Bounds on ground-state correlations in the depleted Kondo model on the triangular necklace at n = 1

Spin-½ electrons move on an infinite one-dimensional lattice with sites A, B and C in each cell. Each site i of kind B or C also has a localized spin ½, labelled i′. Each cell's bonds, with the far end's cell offset in brackets, are of three types:
  α (in triangles): A–B, A–C, with t = 1
  β (in triangles): B–C, with t = 1
  γ (backbone): A–A(1), with t = 0.25
Coordination numbers are 4 for A, and 2 for B and C.

  H = −Σ_bonds t T_ij + Σ_sites J_K S_i·S_i′,

with T_ij = Σ_σ (c†_iσ c_jσ + h.c.), n_i = n_i↑ + n_i↓ and S_i the spin at i. Here J_K = 0 on A; J_K = 2 on B and C. There is n = 1 electron per site, and e is the ground-state energy per site. What can be proved about ⟨S(B0)·S(B0′)⟩ and ⟨d(A0)⟩, with d_i = n_i↑ n_i↓, and about other local means, in any ground state averaged over the translations and point symmetries of H? Sites are named by position, so B1 is site B of cell 1.

Bounds and proved ranges are rounded outwards (lower ends down, upper ends up), and a tiny safety margin can shift even round values. Percentages and ratios come from the printed numbers.

Averaging also over spin rotations changes none of the means bounded here. The state's expectation values (moments) have the given density, and obey four more kinds of constraint. Minimizing and maximizing a mean over all symmetric moments that do so is a semidefinite program, whose dual certifies the range.

Positivity: ⟨O†O⟩ ≥ 0 for every O on one bond, and for all linear combinations of the following. Operators are taken from windows: those of radius 0 and 1, counted in bonds, around the sites A0 B0 C0 A1 hold 4 and 8 sites. The largest supplies c_i; {b_i, S_i′ c_i}. That of radius 0 supplies S_i; {n_i, n_i², S_i S_i′}; c_i c_i; c†_i c_j; c_i c_j; ñ_i c_j; S_i c_j; c†_i c_j c_j; S_i S_j; c†_i c_j c_k. Here a pair i, j is a bond; a triple i, j, k is any three connected sites; ñ_i = n_i − 1; b_iσ = (2n_i,−σ − 1)c_iσ. Adjoints and all spin components are included, and an index may be primed. Positivity is also imposed for all O on the sites A0 B0 C0, A0 B0 A1 and A0 A1 A2. These involve 833 moments and give e ≥ −1.5720.

Energy: a ground state lies below every trial state. Uncorrelated sites, filled at random so as to minimize just the on-site terms, have energy −1. A Fermi sea among frozen local spins in a tripled cell (a net spin of 0.06 per site, densities that differ by up to 0.48 on equivalent sites) gives e ≤ −1.1876. Matrix-product states of bond dimension 16, 40 and 100 give e ≤ −1.5475, −1.5561 and −1.5573. So the moments' energy is held below −1.5573.

Stationarity: ⟨[H, O]⟩ = 0 for every number-conserving O. A search among O of low degree gave 29 independent equations with no new moments, raising the bound to −1.5717. Examples follow. We write P_ij = c†_i↑ c†_i↓ c_j↓ c_j↑ + h.c., X_ij = Σ_σ (c†_iσ c_jσ + h.c.) n_i,−σ, S_ij = ½ c†_i σ c_j + h.c. (σ being the Pauli matrices) and R_kij = c†_k↑ c†_k↓ (c_i↓ c_j↑ + c_j↓ c_i↑) + h.c.
O = Σ_σ c†_iσ c_jσ − h.c., with i = B0, j = A0, gives after merging equivalent terms
  −2⟨n(A0)⟩ + 2⟨n(B0)⟩ − ⟨T(A0,B0)⟩ + ⟨T(B0,C0)⟩ + 0.5⟨T(B0,A1)⟩ + 2⟨S(B0′)·S(A0,B0)⟩ = 0.
From the best trial state's unrounded means these terms are about −1.898, 2.051, −0.939, 0.564, −0.031 and 0.253, which cancel to three decimals. Without stationarity, the moments found at the lowest and highest ⟨S(B0)·S(B0′)⟩ make it −0.08 and 0.08.
O = Σ_σ n_i,−σ c†_iσ c_jσ − h.c., with i = A2, j = A1, gives after merging equivalent terms
  ⟨d(A1)⟩ − 0.25⟨n(A1) n(A2)⟩ + ⟨S(A1)·S(A2)⟩ + 0.5⟨P(A1,A2)⟩ + 2⟨X(A1,B2)⟩ + 0.25⟨X(A0,A2)⟩ − ⟨n(A2) T(A1,B2)⟩ + 4⟨S(A2)·S(A1,B2)⟩ + 2⟨R(A2,A1,B2)⟩ − 0.125⟨n(A2) T(A1,A3)⟩ + 0.5⟨S(A2)·S(A1,A3)⟩ + 0.25⟨R(A2,A1,A3)⟩ = 0.
From the best trial state's unrounded means these terms are about 0.204, −0.211, −0.073, 0.028, −0.040, 0.006, 0.216, −0.445, 0.320, 0.011, −0.044 and 0.028, which cancel to three decimals.

Stability: the state is a ground state of H − μN for some chemical potential μ, so ⟨O†[H − μN, O]⟩ ≥ 0. This is imposed for linear combinations of one-site operators from the window of radius 0. Since μ is unknown, they have to conserve N. For Hermitian O it is the sum rule ⟨[O, [H, O]]⟩ ≥ 0:
  O = n(B0) gives ⟨T(A0,B0)⟩ + ⟨T(B0,C0)⟩ ≥ 0;
  O = d(B0) gives ⟨X(B0,A0)⟩ + ⟨X(B0,C0)⟩ ≥ 0;
  O = Sᶻ(B0) gives 0.25⟨T(A0,B0)⟩ − (4/3)⟨S(B0)·S(B0′)⟩ + 0.25⟨T(B0,C0)⟩ ≥ 0.

The table has the proved ranges as constraints are added, and then as some are weakened again.
constraints | ⟨S(B0)·S(B0′)⟩ | ⟨d(A0)⟩ | seconds
single bonds and energy | −0.7149 to 0.1733 | 0.000 to 0.786 | 0.2
positivity and energy | −0.5849 to −0.4452 | 0.118 to 0.316 | 6
+ stationarity | −0.5304 to −0.4964 | 0.158 to 0.279 | 6
+ stability | −0.5304 to −0.4964 | 0.158 to 0.279 | 6
all four, with the mean-field ceiling −1.1876 | −0.5372 to −0.1657 | 0.076 to 0.516 | 5
no energy ceiling | −0.5372 to 0.0001 | 0.043 to 0.619 | 5
no energy ceiling and no stability | −0.5372 to 0.2500 | 0.000 to 0.731 | 4
For ⟨S(B0)·S(B0′)⟩, stationarity narrows the range by 76%. With no ceiling it is 16 times as wide, and there stability cuts 32% of the range. For ⟨d(A0)⟩, stationarity narrows the range by 39%. With no ceiling it is 4.8 times as wide, and there stability cuts 21% of the range.

With all constraints, the proved ranges are these, beside uncertified values.
mean | bonds apart | proved range | best trial state | mean field
⟨n(B0)⟩ | 0 | 0.996 to 1.045 | 1.026 | 1.067
⟨n(A0)⟩ | 0 | 0.910 to 1.007 | 0.949 | 0.865
⟨d(A0)⟩ | 0 | 0.158 to 0.279 | 0.204 | 0.183
⟨d(B0)⟩ | 0 | 0.119 to 0.150 | 0.137 | 0.221
⟨T(B0,C0)⟩ | 1 | 0.503 to 0.666 | 0.564 | 0.687
⟨T(A0,B0)⟩ | 1 | 0.834 to 1.002 | 0.939 | 1.117
⟨T(A0,A1)⟩ | 1 | 0.523 to 0.989 | 0.686 | 0.474
⟨S(B0)·S(B0′)⟩ | 0 | −0.5304 to −0.4964 | −0.5147 | −0.1308
⟨S(A0)·S(B0)⟩ | 1 | −0.130 to −0.062 | −0.103 | −0.112
⟨S(A0)·S(A1)⟩ | 1 | −0.221 to 0.019 | −0.073 | −0.017
⟨S(B0)·S(C0)⟩ | 1 | −0.063 to −0.013 | −0.032 | 0.008
⟨S(B0′)·S(C0′)⟩ | 1 | −0.161 to −0.010 | −0.072 | 0.083
⟨n(A0) n(A1)⟩ | 1 | 0.664 to 1.048 | 0.844 | 0.709
⟨n(A0) n(B0)⟩ | 1 | 0.784 to 0.927 | 0.840 | 0.758
⟨n(B0) n(C0)⟩ | 1 | 0.923 to 1.025 | 0.985 | 1.042
⟨P(A0,B0)⟩ | 1 | 0.076 to 0.151 | 0.122 | 0.152

The sign of the spin correlation is antiferromagnetic for ⟨S(B0)·S(B0′)⟩, ⟨S(A0)·S(B0)⟩, ⟨S(B0)·S(C0)⟩ and ⟨S(B0′)·S(C0′)⟩, and left open for ⟨S(A0)·S(A1)⟩. The ranges prove, for instance, ⟨d(A0)⟩ > ⟨d(B0)⟩ and ⟨T(A0,B0)⟩ > ⟨T(B0,C0)⟩. They exclude the mean-field value of 12 of these means. The energy itself is known to 2.6% of the 0.5573 gained over the uncorrelated sites: −1.5717 ≤ e ≤ −1.5573.